A particle in a floor plan of seven rectangles

· · A ·
· B C D
E F G ·

The columns are 1, 1, 4 and 2 wide, and the rows, from the top, 3, 2 and 3 high. Bound the lowest eigenvalue λ of the continuum −∇² in the lettered region, with ψ = 0 on its walls. Then bound the probabilities of some well-occupied rectangles.

Bounds, including those on probabilities, are rounded outwards (lower ones down, upper ones up). Gaps and the probabilities' ranges come from the printed bounds.

Enlarging the region lowers λ, so the enclosing 8×8 box gives λ ≥ π²(1/64 + 1/64) ≥ 0.3084. Rounding it into a disc of the same area 44 also lowers it (Faber–Krahn), so λ ≥ 2.4048²π/44 ≥ 0.4129. Along a wall-to-wall chord of length ℓ, the kinetic energy is at least π²/ℓ² per unit probability. Summed over the axis-parallel chords through a point, 1/ℓ² is 1/64 + 1/49 = 113/3136 in C; 1/64 + 1/36 = 25/576 in G; 1/49 + 1/25 = 74/1225 in B; 1/36 + 1/25 = 61/900 in F; 1/64 + 1/16 = 5/64 in A; 1/36 + 1/9 = 5/36 in E; and no less in D. So λ ≥ 113π²/3136 ≥ 0.3556.

The inscribed 4×8 rectangle ACG gives λ ≤ 5π²/64 ≤ 0.7711. A better trial state mixes the normalized ground states of four rectangles, each extended by zero: u₁ on ACG (4×8, level 0.7711), u₂ on BCFG (5×5, level 0.7896), u₃ on EFG (6×3, level 1.371) and u₄ on BCD (7×2, level 2.669). Where they overlap, (∫uᵢuⱼ, ∫∇uᵢ·∇uⱼ) is (0.709, 0.390) for u₁u₂; (0.339, 0.146) for u₁u₃; (0.545, 0.194) for u₁u₄; (0.696, 0.467) for u₂u₃; (0.391, 0.234) for u₂u₄. These are rounded to the safe side, and ψ = 10u₁ + 8u₂ + u₃ + u₄ has ∫ψ² ≥ 314.512 and ∫|∇ψ|² ≤ 212.1004, so λ ≤ 0.6744.

Hersch's method gives each shared edge its own number p, and adds p∫ψ² over that edge to the energy on one side and −p∫ψ² on the other, which changes nothing in total. Each rectangle then separates into intervals with these Robin coefficients at their ends (∞ at walls), and λ is at least the lowest rectangle's level. The table gives each interval's two coefficients and its ground state, with rounded constants and coordinates measured within the rectangle, and adds up the exact levels, each rounded down.

rectangle | x ends: ground state | y ends: ground state | level ≥
A | (∞, ∞): sin(πx/4) | (−0.42, ∞): sinh(0.302(3−y)) | 0.616 − 0.092 = 0.524
B | (∞, −0.91): sin(0.515x) | (−0.31, ∞): sin(0.514(2−y)) | 0.265 + 0.264 = 0.529
C | (0.91, 1.4): sin(0.554(4−x) + 0.38) | (0.1, 0.42): cos(0.470y − 0.21) | 0.307 + 0.220 = 0.527
D | (−1.4, ∞): sinh(1.39(2−x)) | (∞, ∞): sin(πy/2) | −1.930 + 2.467 = 0.537
E | (∞, −1.18): sinh(0.748x) | (∞, ∞): sin(πy/3) | −0.560 + 1.096 = 0.536
F | (1.18, −0.49): sin(0.301x + 0.25) | (∞, 0.31): sin(0.668y) | 0.090 + 0.446 = 0.536
G | (0.49, ∞): sin(0.570(4−x)) | (∞, −0.1): sin(0.451y) | 0.325 + 0.203 = 0.528

Hence λ ≥ 0.524, set by A. Subdividing tightens this. Each row below uses the optimal p on its grid for the lower bound, and Rayleigh–Ritz with piecewise biquadratic functions for the upper one. Graded parts grow as 1:3:5:… from both ends.

parts per side | numbers p | functions | lower | upper | gap/upper | time
1 | 7 | 15 | 0.528 | 0.582 | 9.3% | 7 ms
2 equal | 42 | 85 | 0.539 | 0.574 | 6.1% | 10 ms
4 equal | 196 | 393 | 0.552 | 0.570 | 3.2% | 30 ms
8 equal | 840 | 1681 | 0.5603 | 0.5682 | 1.4% | 70 ms
8 graded | 840 | 1681 | 0.5638 | 0.5674 | 0.63% | 60 ms
16 graded | 3472 | 6945 | 0.5662 | 0.5673 | 0.19% | 0.3 s

The certificate's 0.524 closes 72% of the gap between Faber–Krahn's 0.4129 and the upper bound 0.5673.

Add a potential ±v where the ground state has probability P. As a trial state it gives λ(±v) ≤ λ ± vP, so with λ ≤ 0.5673, Hersch's lower bounds on λ(+v) and λ(−v) confine P.

place | v | λ(+v) ≥ | λ(−v) ≥ | proved range of P | best trial state
C | 0.1 | 0.6093 | 0.5185 | 42.0% to 48.8% | 45.4%
G | 0.1 | 0.5989 | 0.5269 | 31.6% to 40.4% | 36.1%
A | 0.1 | 0.5770 | 0.5512 | 9.7% to 16.1% | 12.7%
F | 0.2 | 0.5721 | 0.5575 | 2.4% to 4.9% | 3.6%